Saturation field of competing exchange on a modulated pyrochlore lattice, J = (−1, 1, 0.8)

Spins 1/2 sit on an infinite pyrochlore lattice with a periodic pattern of couplings. Its 3D cell has four sites (A1 to A4), and A2(0,1,1) is A2 shifted by (0,1,1) cells. Each cell's twelve bonds form three symmetry classes:
class 1, J₁ = −1: A1–A2(0,1,1), A3–A4 (making dimers)
class 2, J₂ = 1: A1–A2, A3–A4(1,0,0) (making dimers)
class 3, J₃ = 0.8: A1–A3, A1–A3(0,0,1), A1–A4, A1–A4(1,0,1), A2–A3, A2–A3(0,−1,0), A2–A4, A2–A4(1,−1,0) (making a connected net)
H = Σ J Sᵢ·Sⱼ − h Σ Sᶻᵢ counts each bond once, with ħ = 1. Bound h*, the least h at which the fully polarized state is a ground state.

Bounds are rounded outwards (lower ones down, upper ones up), and a tiny safety margin can shift even round values. Gaps come from the printed bounds.

Let p₁, p₂, p₃ average the singlet projector Π = 1/4 − S·S by class, and n average ν = 1/2 − Sᶻ. A cell's energy exceeds the polarized state's by 2p₁ − 2p₂ − 6.4 p₃ + 4hn. Since 0 ≤ Πᵢⱼ ≤ νᵢ + νⱼ, and the antiferromagnetic couplings sum to 4.2 at A1, h* ≤ 4.2.

Give a magnon, or one flipped spin, the amplitudes u = 1, 1, −1, −1 on A1, A2, A3, A4 in every cell. A bond's Π is then (Δu)²/2, and by class Σ(Δu)² is 0, 0 and 8 × 2² = 32. So h* ≥ (0.8 × 32)/(2 × 4) = 16/5 = 3.2.

This optimized state lies below the polarized one for h under its entry, by interval arithmetic.
state | h* ≥
one magnon, with Bloch phases (50°, 70°, 20°) per cell | 3.239
A search for compact bound states of two, three or four magnons found none that beats one magnon.

Spread the coefficients of 2p₁ − 2p₂ − 6.4 p₃ + 4hn over a cluster to make an operator W, perhaps with added terms whose weights cancel over equivalent places. If W ≥ 0, then summing its symmetry copies shows that no state lies below the polarized one, so h* ≤ h. Here is one of 12 clusters tried with tuned weights, the best trade-off of bound and simplicity in its size range:
I, a tetrahedron with two of its twelve neighbours: A1, A2, A3, A4, A1(0,−1,−1), A2(0,1,1)
The table has the best h at which a search by Newton's method certified each, to 0.001, with the number of free weights in brackets.
cluster | sites | equal weights | tuned weights | added pair terms | added three-site terms | gap relative to 3.239 | seconds
I | 6 | 4.946 | 3.241 (3) | 3.241 (5) | none free | 0.062% | 0.8

At h = 3.25, number the sites of I from 1 to 6 and share out these weights evenly:
Π, class 1, total 2: 1.65 over 1–6, 2–5; 0.35 over 3–4
Π, class 2, total −2: −2 over 1–2
Π, class 3, total −6.4: −6.4 over 1–3, 1–4, 2–3, 2–4
ν, total 13: 7.22 over 1, 2; 5.77 over 3, 4; 0.01 over 5, 6
With 1 to 6 flipped spins, W's lowest levels are 0.0064, 0.11, 0.38, 2.0, 6.2, 13. Interval Cholesky factorization proves W ≥ 0.0064 outside the polarized state, where it vanishes, so h* ≤ 3.25. The table's 3.241 comes from a separate certificate at that h, with the weights tuned to seven decimals.

The best upper bound is the table's entry for I with tuned weights, whose certificate isn't printed. So 3.239 ≤ h* ≤ 3.241. The two sides are only 0.002 apart.